Quantum free energy of scalar vibrations on the fluorite net with two types of bond at T = 1/10

The infinite fluorite net has sites A, B and C in each cell (r₁,r₂,r₃). With a bare letter meaning cell 0, the bonds of type 1 are the translates of A–B, A–B(−1,0,0), A–B(0,−1,0) and A–B(0,0,−1); those of type 2 are the translates of B–C, B–C(−1,0,0), B–C(0,−1,0) and B–C(0,0,−1). Each site has one displacement u, with mass 1. Bonds have energy ½κ(u − u′)², with κ = 2 on type 1 and 1 on type 2. With ħ and Boltzmann's constant 1, bound W, the excess of the quantum over the classical free energy per mode.

Bounds are rounded outwards (lower ones down, upper ones up), and the gaps between them come from the printed numbers. The factor by which the site weights grow is rounded up to a multiple of 1/2.

W is the mean of g = T ln(sinh y/y), y = 5√x, over the eigenvalues x = ω² of D, the matrix of force constants. As a sum of T ln(1 + x/ν²) over Matsubara frequencies ν, g(x) has derivatives of alternating sign. The absolute entries of D map the site weights (5, 7, 2) to (96, 132, 36), at most 39/2 times as much, so x ≤ 39/2.

Summing the squares in a row of Dᵏ gives the diagonal of D²ᵏ.
At A, D²: 8² + 4×2² = 80; D⁴: 80² + 4×40² + 18×4² + 4×2² = 13104; D⁶: 960² + 4×678² + 12×112² + 6×96² + 4×48² + 12×20² + 12×10² = 2981376; D⁸: 13104² + 4×11064² + 12×2352² + 6×1780² + 4×900² + 12×784² + 12×392² + 6×80² + 4×60² + 24×40² + 24×30² + 12×20² + 12×10² = 759335088.
At B, D²: 12² + 4×2² + 4×1² = 164; D⁴: 164² + 4×40² + 4×16² + 12×5² = 34620; D⁶: 2352² + 4×678² + 4×243² + 12×156² + 12×20² + 24×10² + 12×5² = 7906368; D⁸: 34620² + 4×11064² + 4×3792² + 12×3596² + 12×784² + 12×392² + 12×352² + 12×176² + 6×100² + 24×50² + 12×25² = 1912090332.
At C, D²: 4² + 4×1² = 20; D⁴: 20² + 4×16² + 6×4² + 4×2² + 12×1² = 1548; D⁶: 4×243² + 144² + 6×96² + 4×48² + 12×20² + 12×10² + 12×5² = 327744; D⁸: 4×3792² + 6×1780² + 1548² + 4×900² + 12×352² + 12×348² + 12×176² + 4×60² + 24×30² + 6×20² + 36×10² + 12×5² = 85517868.

For k = 0, 1, …, the moments mₖ = ⟨xᵏ⟩ begin 1, 8, 88, 1152, 16424, 244608, 3738496, 58186752. The means of (39/2 − x)xᵏ begin 23/2, 68, 564, 6040, 75660, 1031360.

A Gauss, Radau or Lobatto rule replaces the spectrum by a few weighted nodes with the same moments up to order K, fixing none, one or both ends of x's range as nodes. The others are the roots of a polynomial that is orthogonal under the weight which vanishes at those ends. The rule integrates a Hermite interpolant of g, whose remainder has one sign, so rules with a node at 0 give lower bounds and the others upper bounds.
K = 1: Lobatto gives (23/39) g(0) + (16/39) g(39/2), so W ≥ 0.750.
   Gauss gives g(8), so W ≤ 1.080.
K = 2: Radau gives (3/11) g(0) + (8/11) g(11), so W ≥ 0.951.
   Radau gives (529/625) g(136/23) + (96/625) g(39/2) ≈ 0.759 + 0.281, so W ≤ 1.040.
K = 3: Lobatto gives (931/5499) g(0) + 0.73163 g(141/17) + 0.099065 g(39/2) ≈ 0 + 0.8077 + 0.1812, so W ≥ 0.988.
   Gauss, from the roots of 3x² − 56x + 184, gives 0.6313 g((28 − 2√58)/3) + 0.3687 g((28 + 2√58)/3) ≈ 0.460 + 0.566, so W ≤ 1.026.
K = 4: Radau, from the roots of 23x² − 469x + 1847, gives (119/1847) g(0) + 0.6260 g(5.333) + 0.3096 g(15.06) ≈ 0 + 0.526 + 0.487, so W ≥ 1.013.
   Radau, from the roots of 133x² − 2222x + 6616, gives 0.56872 g(3.8774) + 0.392029 g(12.8294) + 0.03925 g(39/2) ≈ 0.39045 + 0.56180 + 0.07179, so W ≤ 1.025.
K = 5: Lobatto, from the roots of 5789x² − 108645x + 386915, gives 0.04330 g(0) + 0.59774 g(4.7774) + 0.33674 g(13.990) + 0.02222 g(39/2) ≈ 0 + 0.4689 + 0.5078 + 0.0406, so W ≥ 1.0173.
   Gauss, from the roots of 119x³ − 3256x² + 25039x − 50872, gives 0.421903 g(3.22425) + 0.3356866 g(8.454401) + 0.24241 g(15.683) ≈ 0.25695 + 0.37490 + 0.39081, so W ≤ 1.0227.
K = 6: Radau, from the roots of 6359x³ − 199923x² + 1866800x − 4800915, gives 0.027947 g(0) + 0.53910 g(4.2305) + 0.24965 g(11.032) + 0.18330 g(16.177) ≈ 0 + 0.3914 + 0.3271 + 0.3009, so W ≥ 1.0194.
   Radau, from the roots of 653317x³ − 15776250x² + 102391705x − 174857880, gives 0.2994 g(2.718) + 0.39755 g(6.6744) + 0.29019 g(14.756) + 0.01287 g(39/2) ≈ 0.1629 + 0.3843 + 0.4515 + 0.0235, so W ≤ 1.0222.

Gaps are relative to the last row's midpoint, W ≈ 1.02, and some odd K are skipped.
K | W ≥ | W ≤ | gap/W
6 | 1.0194 | 1.0222 | 0.27%
7 | 1.0203 | 1.0219 | 0.16%
8 | 1.02105 | 1.02179 | 0.073%
10 | 1.02132 | 1.02162 | 0.029%
12 | 1.02146 | 1.02158 | 0.012%
14 | 1.021503 | 1.021553 | 0.0049%
16 | 1.021523 | 1.021545 | 0.0022%
These rules and 16 exact moments took 0.1 s. The Wigner–Kirkwood series begins 10/3 − 275/9 + 40000/63 − 6415625/378 ≈ −16365, with growing terms. Over a range of T, K = 8 gives:
T | W ≥ | W ≤
2/5 | 0.602670 | 0.602674
1/5 | 0.83651 | 0.83668
1/10 | 1.02105 | 1.02179
1/20 | 1.1475 | 1.1490
1/40 | 1.2279 | 1.2300

The derivatives of √x and ln x alternate too, so the K = 16 rules put the zero-point energy per mode at 1.34473 ≤ ⟨ω⟩/2 ≤ 1.34504. For the classical free energy T⟨ln(ω/T)⟩ they give only the upper bound 0.3235, since the lower rule has a node at ω = 0.